15 repelling beads joined by 30 springs into a circulant graph

Classical beads a to o move in three dimensions. Each of the springs ab, af, ai, aj, bc, bk, bo, cd, ci, ck, de, dl, do, ef, em, en, fg, fh, gh, gj, gn, hi, hm, ij, jk, kl, lm, lo, mn, no has the energy r²/2, and each of the 105 pairs of beads adds 1/r, r being their distance. Springs can cross. Enclose the lowest energy E₀.

Bounds are rounded outwards (lower ones down, upper ones up), the best c down, and energies in other dimensions up. Unless stated otherwise, gaps come from the printed bounds.

For any w > 0, 1/r ≥ m(w) − wr²/2 with m = (3/2)w^(1/3), and equality at w = 1/r³. Giving each pair a weight w leaves Σ m(w) plus a quadratic form in the positions, with the matrix Ω = L − L(w), where L is the springs' graph Laplacian and L(w) that of the weights. So Ω ⪰ 0 proves E₀ ≥ Σ m(w).

Equal weights. The degrees are 4, 4, 4, 4, 4, 4, 4, 4, 4, 4, 4, 4, 4, 4, 4, and det(λ − L) = λ(λ − 6)²(λ² − 5λ + 5)²(λ⁴ − 19λ³ + 131λ² − 389λ + 421)². Its lowest nonzero root, 1.382, must cover the eigenvalue 15w of L(w), so w = 0.09213 (rounded down) and E₀ ≥ 71.13.

Paths. There are 30, 45, 30 pairs at graph distances D = 1, 2, 3. Try w = c/D³. By Cauchy–Schwarz a pair's r² is at most D times the sum of r² along a shortest path, so it loads each spring there by c/D², shared equally among such paths. The loads, divided by c, are
ab af bo cd ci de ef gj gn hi hm jk kl lm no: 1 + 4/4 + (17/4)/9 = 2.4722
ai aj bc bk ck dl do em en fg fh gh ij lo mn: 1 + 2/4 + (7/4)/9 = 1.6944
Loads up to 1 keep Ω ⪰ 0, so c ≈ 0.4045. The unrounded c gives m ≈ 1.1093, 0.5547, 0.3698 and E₀ ≥ 69.33. Testing Ω directly allows c = 0.5645, for 77.48.

Free weights. E is convex in the Gram matrix of the beads, so its minimum in 14 dimensions is easy to find, and its unrounded distances give the best w, here rounded down.
pairs | D | r | w | m | r in 3D
ab af bo cd ci de ef gj gn hi hm jk kl lm no | 1 | 1.549 | 0.269 | 0.9683 | 1.39–1.81
ai aj bc bk ck dl do em en fg fh gh ij lo mn | 1 | 1.147 | 0.662 | 1.3073 | 0.90–1.34
ac ag bd bj cl dm eh eo fi fn gm hj ik ko ln | 2 | 1.814 | 0.167 | 0.8260 | 1.16–2.13
ae ao bf bn ce ch df di gk go hl im jl jn km | 2 | 2.524 | 0.0621 | 0.5940 | 2.10–2.84
ah ak bi bl cj co dk dn eg el fj fm gi hn mo | 2 | 1.977 | 0.129 | 0.7579 | 1.60–2.48
ad an be bg cf cm dh ei fo gl hk il jm jo kn | 3 | 2.586 | 0.0578 | 0.5800 | 1.88–3.06
al am bh bm cg cn dg dj ej ek fk fl ho in io | 3 | 2.796 | 0.0457 | 0.5363 | 2.30–3.40
Ω has the diagonal 1.215, 1.215, 1.215, 1.215, 1.215, 1.215, 1.215, 1.215, 1.215, 1.215, 1.215, 1.215, 1.215, 1.215, 1.215, and exact elimination finds only the positive pivots 1.21, 0.775, 1.12, 0.750, 0.524, 0.152, 1.09, 0.876, 0.103, 0.326, 0.01, 0.04, 0.007, 0.01. So E₀ ≥ 83.54. Weights of 14 digits (0.03 s) give 83.58, and with the best of 150 descents in 3D,
83.58 ≤ E₀ ≤ 85.50.

Relative to the upper bound, the gap is 17% with equal weights, 19% with paths, 9.4% with the best c and 2.2% with free weights. The relaxed optimum spans 4 dimensions (numerically), with Σx² = 12.6, 12.6, 3.29, 3.29 along its principal axes. The trial has Σx² = 14.6, 14.6, 4.12. Of the gap, from unrounded values, 3.8% is the quadratic form Ω, and the tangents lose 96.2%, led by the rows of ac (30.9%), ai (21.8%) and ah (13.5%). The best energies found in 1D (123.59) and in 2D (89.01) obey the same bound.